Consistent marginals for a spin-½ chain with XXX, XZX, YY and Z terms

Each site n ∈ ℤ has a spin ½, with Pauli matrices Xₙ, Yₙ, Zₙ, and

H = Σₙ [XₙXₙ₊₁Xₙ₊₂ + 0.5 XₙZₙ₊₁Xₙ₊₂ − 2 (YₙYₙ₊₁ + Zₙ)].

Bound the ground-state energy per site, e, by requiring a cluster's density matrix to look translation invariant.

Gaps and percentages come from the printed, rounded numbers, unless stated otherwise.

On sites 1…4, sharing each term equally among its copies gives

K = (1/2) (X₁X₂X₃ + X₂X₃X₄) + (1/4) (X₁Z₂X₃ + X₂Z₃X₄) − (2/3) (Y₁Y₂ + Y₂Y₃ + Y₃Y₄) − (1/2) (Z₁ + Z₂ + Z₃ + Z₄),

whose translates add up to H. The lowest of the 16 levels of K is −3.1623. So e ≥ −3.163 (bounds are verified and rounded outwards). Averaged over translations, the true state has the same reduced density matrix (marginal) on sites 1, 2, 3 and on 2, 3, 4, and minimizing ⟨K⟩ under that condition raises the bound to −2.926. To see what matters, each row below requires one more operator to have the same mean on all its copies in the cluster. Each was picked for its gain and simplicity, from up to 13 tried at that step.

operator | copies' means in the previous optimal density matrix | e ≥ | part of the full gain so far | lost if only this row is dropped (from unrounded values)
Zₙ | 0.69, 0.38, 0.38, 0.69 | −3.018 | 61% | 40%
ZₙXₙ₊₁ | 0.21, −0.04, 0.41 | −2.956 | 87% | 2%
YₙYₙ₊₁ | 0.652, 0.717, 0.639 | −2.948 | 91% | 7%
Xₙ | 0.06, 0.09, 0.18, 0.02 | −2.936 | 96% | 3%
XₙZₙ₊₁ | 0.145, 0.124, 0.118 | −2.931 | 98% | 2%

The multipliers of these conditions add terms that cancel between translates. Rounded, they give the certificate

K′ = 0.5 X₁X₂X₃ + 0.5 X₂X₃X₄ + 0.25 X₁Z₂X₃ + 0.25 X₂Z₃X₄ − 0.9 Y₁Y₂ − 0.2 Y₂Y₃ − 0.9 Y₃Y₄ − 0.1 Z₁ − 0.9 Z₂ − 0.9 Z₃ − 0.1 Z₄ − 0.2 Z₁X₂ − 0.2 Z₂X₃ + 0.4 Z₃X₄ − 0.2 X₁ + 0.2 X₂ + 0.2 X₃ − 0.2 X₄ + 0.4 X₁Z₂ − 0.2 X₂Z₃ − 0.2 X₃Z₄.

The lowest of the 16 levels of K′ is −2.9382. So e ≥ −2.939. The last row's −2.931 uses the multipliers before rounding, and the full −2.926 uses all the conditions, in separate certificates.

Matrix-product states of bond dimension χ give e ≤ −2.748 (χ = 2), −2.800 (χ = 4) and −2.802 (χ = 8 to 32). The best product state found has −2.500, so the correlation energy is about 0.302. The table's three lower bounds impose no condition, equal means for the terms of H, and equal marginals. The gap from the third to −2.802 is given relative to the correlation energy.

cluster | states | no condition | terms of H | marginals | gap | time
1, 2, 3 | 8 | −3.472 | −3.468 | −3.467 | 220% | 0.4 s
1…4 | 16 | −3.163 | −2.988 | −2.926 | 41% | 0.02 s
1…5 | 32 | −3.041 | −2.907 | −2.844 | 14% | 0.03 s
1…6 | 64 | −2.987 | −2.871 | −2.843 | 14% | 0.1 s
1…7 | 128 | −2.954 | −2.837 | −2.823 | 7.0% | 2 s

Hence −2.823 ≤ e ≤ −2.802. The lower bound comes from the marginals on sites 1…7, by a separate certificate that is not printed. On sites 1…7, operators outside H close 40% of the gap left at −2.837.

uncertified mean | optimum on 4 spins | on 7 | trial state
XₙXₙ₊₁Xₙ₊₂ | −0.283 | −0.277 | −0.280
XₙZₙ₊₁Xₙ₊₂ | −0.237 | −0.208 | −0.195
YₙYₙ₊₁ | 0.701 | 0.620 | 0.583
Zₙ | 0.561 | 0.602 | 0.629
ZₙXₙ₊₁ | 0.153 | 0.169 | 0.167
Xₙ | 0.109 | 0.149 | 0.154
XₙZₙ₊₁ | 0.153 | 0.169 | 0.167

The optimum has entropy 0.11 bits on sites 1…4 but 0.78 on 1, 2, 3, a drop that no translation-invariant state can have. On 1…7 the drop is 0.70 bits.

With coefficient g on O = Zₙ, equal marginals within sites 1…6 and freshly optimized trial states with χ ≤ 16 give:

g | e ≥ | e ≤ | product state | gap | ⟨O⟩ at the optimum | in the trial state
−0.5 | −2.319 | −2.193 | −2.031 | 78% | 0.114 | 0.140
−1 | −2.411 | −2.306 | −2.125 | 58% | 0.263 | 0.332
−2 | −2.843 | −2.802 | −2.500 | 14% | 0.587 | 0.629
−3 | −3.540 | −3.525 | −3.125 | 3.8% | 0.785 | 0.800
−4 | −4.3800 | −4.3751 | −4.0000 | 1.3% | 0.884 | 0.889